Two proposed lower bounds for three attracting masses, 5, 5 and 7

In the 3D continuum (ħ = 1), three particles with masses 5, 5 and 7 have
H = p₁²/10 + p₂²/10 + p₃²/14 − 1/r₁₂ − 1/r₁₃ − 1/r₂₃.
E is the bottom of the spectrum at zero total momentum, with no exchange symmetry imposed.
Test these claims.
(a) Pair 13 has at least −35/24, and particle 2, with reduced mass 60/17, is bound best when the pair is one point, so E ≥ −35/24 − (60/17)·2²/2.
(b) With reduced masses 5/2, 35/12 and 35/12, no pair can lie below its own ground state, so E ≥ −5/4 − 35/24 − 35/24.

Final and intermediate bounds are rounded outwards (lower ones down, upper ones up), with their coefficients rounded in the safe direction. Gaps come from the printed bounds.

1. A trial state. Any state's mean energy bounds E from above. Put r₁₂ = x + y, r₁₃ = x + z, r₂₃ = y + z, with volume r₁₂r₁₃r₂₃ dx dy dz. For the weight exp(−αx − βy − γz), let Π = αβγ. In units of 1/Π³, the overlap (the integral of 1) is 2(α + β + γ)(αβ + αγ + βγ) − 4Π, and the integral of 1/r₁₂ is 2α²β² + (α + β + γ)Π. By parts, ψ = e^(−F) has ⟨p²⟩ = ⟨∇²F⟩/2. Take ψ = exp(−3r₁₂/2 − 2r₁₃ − 2r₂₃).
ψ² has (α, β, γ) = (7, 7, 8), Π = 392 and overlap 2·22·161 − 4·392 = 5516. 1/r₁₂ gives 2·49² + 8624 = 13426, 1/r₁₃ gives 2·56² + 8624 = 14896 and 1/r₂₃ gives 2·56² + 8624 = 14896.
Then p₁² gives (3/2)·13426 + 2·14896 = 49931, p₂² gives (3/2)·13426 + 2·14896 = 49931 and p₃² gives 2·14896 + 2·14896 = 59584. The kinetic energy is 0.1·49931 + 0.1·49931 + (1/14)·59584 = 14242.2 and the net attraction is 13426 + 14896 + 14896 = 43218.
Multiplying the exponents by λ gives ⟨H⟩ ≤ 2.5820λ² − 7.8350λ. At λ ≈ 1.517, E ≤ −7.8350²/(4·2.5820) ≤ −5.943.

2. A bound that holds. Each of these momenta is conjugate to its pair's separation, and is squared using p₁ + p₂ + p₃ = 0:
k₁₂ = p₁/2 − p₂/2, k₁₂² = p₁²/2 + p₂²/2 − p₃²/4
k₁₃ = 0.56p₁ − 0.44p₃, k₁₃² = 0.56p₁² − 0.2464p₂² + 0.44p₃²
k₂₃ = 0.56p₂ − 0.44p₃, k₂₃² = −0.2464p₁² + 0.56p₂² + 0.44p₃²
The kinetic energy is at least 0.127k₁₂² + 0.116k₁₃² + 0.116k₂₃², term by term:
p₁²: (1/2)·0.127 + 0.56·0.116 − 0.2464·0.116 ≤ 0.1
p₂²: (1/2)·0.127 − 0.2464·0.116 + 0.56·0.116 ≤ 0.1
p₃²: −(1/4)·0.127 + 0.44·0.116 + 0.44·0.116 ≤ 1/14
As ak² − g/r ≥ −g²/(4a), E ≥ −(1/0.127 + 2/0.116)/4 ≥ −6.279.

3. The claims.
(a) comes to −8.518 (rounded down), and is sound. In Jacobi coordinates the kinetic energy has no cross term, and at fixed r₁₃ the outer part can be shared as 1 : 1 between two atoms.
(b) comes to −4.167 (rounded down), and is false: the trial state lies at least 1.776 below it. At zero total momentum the pairs' kinetic energies add up to the total only with the weights (mᵢ + mⱼ)/17, which are 10/17, 12/17 and 12/17.

Result: −6.279 ≤ E ≤ −5.943. Relative to the trial state's total binding, 5.943, the gaps are 5.7% (shared kinetic energy) and 43.3% (claim (a)).